Two spinless fermions in a harmonic trap with a barrier, in one dimension

Two spinless fermions (ħ = m = 1) move in the continuum on the whole line, in the potential v(x) = 0.25x² + 3 exp(−x²). They have the Gaussian repulsion w(r) = 2 exp(−r²). E is the lowest level, and E′ the second level.

Bounds, including those on orbital energies and Onsager's cost, are rounded outwards (lower ones down, upper ones up). Gaps come from the printed numbers.

Cutting the line at ±6 with Neumann conditions can only lower E, and v ≥ 9.000 outside. With one or two particles out there, their repulsion dropped and the rest bounded as below, the energy is at least 1.550 + 9.000 = 10.550 or 2 × 9.000 = 18.000. So a lower bound for |x| < 6 holds on the whole line, up to 10.550.

Inside the cuts, orbitals 1 to 4 have energies of at least 1.5500, 1.6111, 2.7137, 2.9994. Dropping w gives E ≥ 1.5500 + 1.6111 = 3.1611.

Onsager: w is positive definite, so the two particles with countercharges 0.7 and 0.7 at −1.75 and 1.75 have energy ≥ 0, self-terms included. In place of their repulsion, v gains 0.7w(|x + 1.75|) + 0.7w(|x − 1.75|), at a cost of ½(2 + 0.7² + 0.7²)w(0) + 0.49w(3.5) ≤ 2.981. The new levels inside the cuts give E ≥ 2.499 + 2.636 − 2.981 = 2.154, worse than dropping w.

A preliminary trial state gives E ≤ 3.18. Bazley's inequality w ≥ P[P(w + c)⁻¹P]⁻¹P − c holds for any projection P and shift c > 0. If P keeps the orbital products with energy under the cutoff 3.18 + c, all others stay at or above 3.18, and a finite matrix gives the bound. For the orbitals (1,2) alone, ⟨w⟩ ≈ 0.629 − 0.614 ≈ 0.015 would become 1/0.9893 − 1 ≈ 0.011 at c = 1. The cutoff 4.18 keeps one state and gives 3.171. The final trial state's main configurations in the first eight orbitals have these uncertified weights.
orbitals | energy | in that matrix's lowest state | in the final trial state
(1,2) | 1.5500 + 1.6111 = 3.1611 | 1.0000 | 0.9989
(2,3) | 1.6111 + 2.7137 = 4.3248 | left out | 0.0008
all others | – | under 0.0005 | 0.0003

Rayleigh–Ritz with walls at ±6 gives upper bounds, and gaps are relative to w's effect, 0.0126.
c | cutoff | Neumann states | lower | upper | gap | time
1 | 4.18 | 1 | 3.1719 | 3.1762 | 34% | 40 ms
2 | 5.18 | 5 | 3.1730 | 3.1749 | 15% | 40 ms
5 | 8.18 | 23 | 3.17366 | 3.17380 | 1.1% | 40 ms
10 | 13.18 | 70 | 3.1736952 | 3.1737003 | 0.040% | 50 ms
So 3.1736952 ≤ E ≤ 3.1737003. The trial state has ⟨w⟩ ≈ 0.0107 and largest natural occupations 1.000, 1.000, under 0.001, under 0.001.

The same method encloses the other states.
state | bound without w (inside the cuts) | main orbitals and weight | lower | upper | minus E
second level | 4.2637 | (1,3), 84% | 4.3789839 | 4.3789887 | [1.2052836, 1.2052935]
third level | 4.3248 | (2,3), 76% | 4.4613254 | 4.4613309 | [1.2876251, 1.2876357]

Other repulsions give:
w | E | E′ − E
0.2 exp(−r²) | [3.16260, 3.16261] | [1.12221, 1.12224]
0.5 exp(−r²) | [3.16469, 3.16470] | [1.14602, 1.14604]
exp(−r²) | [3.16794, 3.16795] | [1.17412, 1.17415]
3 exp(−r²) | [3.17870, 3.17871] | [1.22103, 1.22106]